Local energies for the transverse-field Ising model on a graph of five sites and five bonds

The bonds ⟨ij⟩ are 1–2, 2–3, 2–4, 2–5, 4–5. With Pauli matrices, H = Σ J ZᵢZⱼ − Σ h Xᵢ. Enclose the lowest eigenvalue E₀ for
  (a) J = −2 on 2–4, 2–5 and 1 elsewhere; h = 2 on sites 4, 5 and 3 elsewhere
  (b) J = 1 on 4–5 and 2 elsewhere; h = 4 on site 2 and 1 elsewhere
  (c) J = 1; h = 3

Bounds are rounded outwards (lower ones down, upper ones up). Percentages come from the rounded numbers as printed.

(a) No off-diagonal element is positive, so by Perron–Frobenius some ground state is nonnegative and has every symmetry. Up to the site permutations (1 3) and (4 5), and flipping all spins, the amplitudes (with their weights) are ψ₁ on ↑↑↑↑↑ (2), ψ₂ on ↓↑↑↑↑ (4), ψ₃ on ↑↓↑↑↑ (2), ψ₄ on ↑↑↑↓↑ (4), ψ₅ on ↓↓↑↑↑ (4), ψ₆ on ↓↑↓↑↑ (2), ψ₇ on ↓↑↑↓↑ (8), ψ₈ on ↑↓↑↓↑ (4), ψ₉ on ↑↑↑↓↓ (2). The weight w counts the configurations that share an amplitude. H is symmetric for the squared norm Σ wψ², and ⟨H⟩ = Σ wψ(Hψ)/Σ wψ². On the amplitudes, H acts as
  (Hψ)₁ = −ψ₁ − 6ψ₂ − 3ψ₃ − 4ψ₄
  (Hψ)₂ = −3ψ₁ − 3ψ₂ − 3ψ₅ − 3ψ₆ − 4ψ₇
  (Hψ)₃ = −3ψ₁ + 3ψ₃ − 6ψ₅ − 4ψ₈
  (Hψ)₄ = −2ψ₁ + ψ₄ − 6ψ₇ − 3ψ₈ − 2ψ₉
  (Hψ)₅ = −3ψ₂ − 3ψ₃ + 5ψ₅ − 4ψ₇ − 3ψ₉
  (Hψ)₆ = −6ψ₂ − 5ψ₆ − 4ψ₈ − 3ψ₉
  (Hψ)₇ = −2ψ₂ − 3ψ₄ − 2ψ₅ − 4ψ₇ − 3ψ₈
  (Hψ)₈ = −2ψ₃ − 3ψ₄ − 2ψ₆ − 6ψ₇ − 3ψ₈
  (Hψ)₉ = −4ψ₄ − 6ψ₅ − 3ψ₆ + 7ψ₉
The row sums are −14, −16, −10, −12, −8, −18, −14, −16, −6, so E₀ ≥ −18 (Gershgorin).

For any positive ψ, the lowest level is a weighted average of the entry-by-entry ratios Hψ/ψ, as the overlap of ψ with that nonnegative ground state shows. So the least ratio is a lower bound (Barta), while ⟨H⟩ is an upper bound. ψ = (4, 5, 3, 4, 3, 6, 4, 5, 3) gives Hψ = (−59, −70, −41, −49, −34, −89, −59, −69, −31), with ratios of about −14.75, −14, −13.67, −12.25, −11.33, −14.83, −14.75, −13.8, −10.33. The least gives E₀ ≥ −89/6 ≥ −14.8334, and ⟨H⟩ = (−472 − 1400 − 246 − 784 − 408 − 1068 − 1888 − 1380 − 186)/(32 + 100 + 18 + 64 + 36 + 72 + 128 + 100 + 18) = −979/71 ≤ −13.7887.

ψ = (10, 12, 7, 9, 6, 15, 10, 12, 6) gives Hψ = (−139, −169, −93, −119, −85, −213, −139, −167, −75), with ratios of about −13.9, −14.08, −13.29, −13.22, −14.17, −14.2, −13.9, −13.92, −12.5. The least gives E₀ ≥ −71/5 = −14.2, and ⟨H⟩ = (−2780 − 8112 − 1302 − 4284 − 2040 − 6390 − 11120 − 8016 − 900)/(200 + 576 + 98 + 324 + 144 + 450 + 800 + 576 + 72) = −5618/405 ≤ −13.8716.

Hence −14.2 ≤ E₀ ≤ −13.8716, a gap of 3.7% of the trial energy's depth below the best unsymmetrized configuration (at −5). Numerically (uncertified) E₀ ≈ −13.8809, so the lower bound has 97% of the slack.

(b) Now
  (Hψ)₁ = 9ψ₁ − 2ψ₂ − 4ψ₃ − 2ψ₄
  (Hψ)₂ = −ψ₁ + 5ψ₂ − 4ψ₅ − ψ₆ − 2ψ₇
  (Hψ)₃ = −4ψ₁ − 7ψ₃ − 2ψ₅ − 2ψ₈
  (Hψ)₄ = −ψ₁ + 3ψ₄ − 2ψ₇ − 4ψ₈ − ψ₉
  (Hψ)₅ = −4ψ₂ − ψ₃ − 3ψ₅ − 2ψ₇ − ψ₉
  (Hψ)₆ = −2ψ₂ + ψ₆ − 2ψ₈ − 4ψ₉
  (Hψ)₇ = −ψ₂ − ψ₄ − ψ₅ − 5ψ₇ − ψ₈
  (Hψ)₈ = −ψ₃ − 4ψ₄ − ψ₆ − 2ψ₇ − 5ψ₈
  (Hψ)₉ = −2ψ₄ − 2ψ₅ − 4ψ₆ + ψ₉
The row sums are 1, −3, −15, −5, −11, −7, −9, −13, −7, so E₀ ≥ −15.

ψ = (2, 2, 6, 2, 3, 2, 2, 4, 2) gives Hψ = (−14, −10, −64, −18, −29, −18, −21, −40, −16), with ratios of about −7, −5, −10.67, −9, −9.67, −9, −10.5, −10, −8. The least gives E₀ ≥ −32/3 ≥ −10.6667, and ⟨H⟩ = (−56 − 80 − 768 − 144 − 348 − 72 − 336 − 640 − 64)/(8 + 16 + 72 + 16 + 36 + 8 + 32 + 64 + 8) = −627/65 ≤ −9.6461.

ψ = (5, 4, 18, 5, 7, 5, 6, 11, 4) gives Hψ = (−45, −30, −182, −50, −71, −41, −57, −110, −40), with ratios of about −9, −7.5, −10.11, −10, −10.14, −8.2, −9.5, −10, −10. The least gives E₀ ≥ −71/7 ≥ −10.1429, and ⟨H⟩ = (−450 − 480 − 6552 − 1000 − 1988 − 410 − 2736 − 4840 − 320)/(50 + 64 + 648 + 100 + 196 + 50 + 288 + 484 + 32) = −2347/239 ≤ −9.8200.

Hence −10.1429 ≤ E₀ ≤ −9.8200, a gap of 11% of the trial energy's depth below the best unsymmetrized configuration (at −7). Numerically E₀ ≈ −9.8582, so the lower bound has 88% of the slack.

(c) Now
  (Hψ)₁ = 5ψ₁ − 6ψ₂ − 3ψ₃ − 6ψ₄
  (Hψ)₂ = −3ψ₁ + 3ψ₂ − 3ψ₅ − 3ψ₆ − 6ψ₇
  (Hψ)₃ = −3ψ₁ − 3ψ₃ − 6ψ₅ − 6ψ₈
  (Hψ)₄ = −3ψ₁ + ψ₄ − 6ψ₇ − 3ψ₈ − 3ψ₉
  (Hψ)₅ = −3ψ₂ − 3ψ₃ − ψ₅ − 6ψ₇ − 3ψ₉
  (Hψ)₆ = −6ψ₂ + ψ₆ − 6ψ₈ − 3ψ₉
  (Hψ)₇ = −3ψ₂ − 3ψ₄ − 3ψ₅ − 4ψ₇ − 3ψ₈
  (Hψ)₈ = −3ψ₃ − 3ψ₄ − 3ψ₆ − 6ψ₇ − 3ψ₈
  (Hψ)₉ = −6ψ₄ − 6ψ₅ − 3ψ₆ + ψ₉
The row sums are −10, −12, −18, −14, −16, −14, −16, −18, −14, so E₀ ≥ −18.

ψ = (3, 3, 5, 4, 4, 4, 4, 5, 4) gives Hψ = (−42, −48, −78, −56, −64, −56, −64, −78, −56), with ratios −14, −16, −15.6, −14, −16, −14, −16, −15.6, −14. The least gives E₀ ≥ −16, and ⟨H⟩ = (−252 − 576 − 780 − 896 − 1024 − 448 − 2048 − 1560 − 448)/(18 + 36 + 50 + 64 + 64 + 32 + 128 + 100 + 32) = −2008/131 ≤ −15.3282.

ψ = (10, 11, 19, 13, 15, 13, 15, 18, 13) gives Hψ = (−151, −171, −285, −200, −234, −200, −231, −279, −194), with ratios of about −15.1, −15.55, −15, −15.38, −15.6, −15.38, −15.4, −15.5, −14.92. The least gives E₀ ≥ −78/5 = −15.6, and ⟨H⟩ = (−3020 − 7524 − 10830 − 10400 − 14040 − 5200 − 27720 − 20088 − 5044)/(200 + 484 + 722 + 676 + 900 + 338 + 1800 + 1296 + 338) ≤ −15.3784.

Hence −15.6 ≤ E₀ ≤ −15.3784, a gap of 1.8% of the trial energy's depth below the best unsymmetrized configuration (at −3). Numerically E₀ ≈ −15.3808, so the lower bound has 99% of the slack.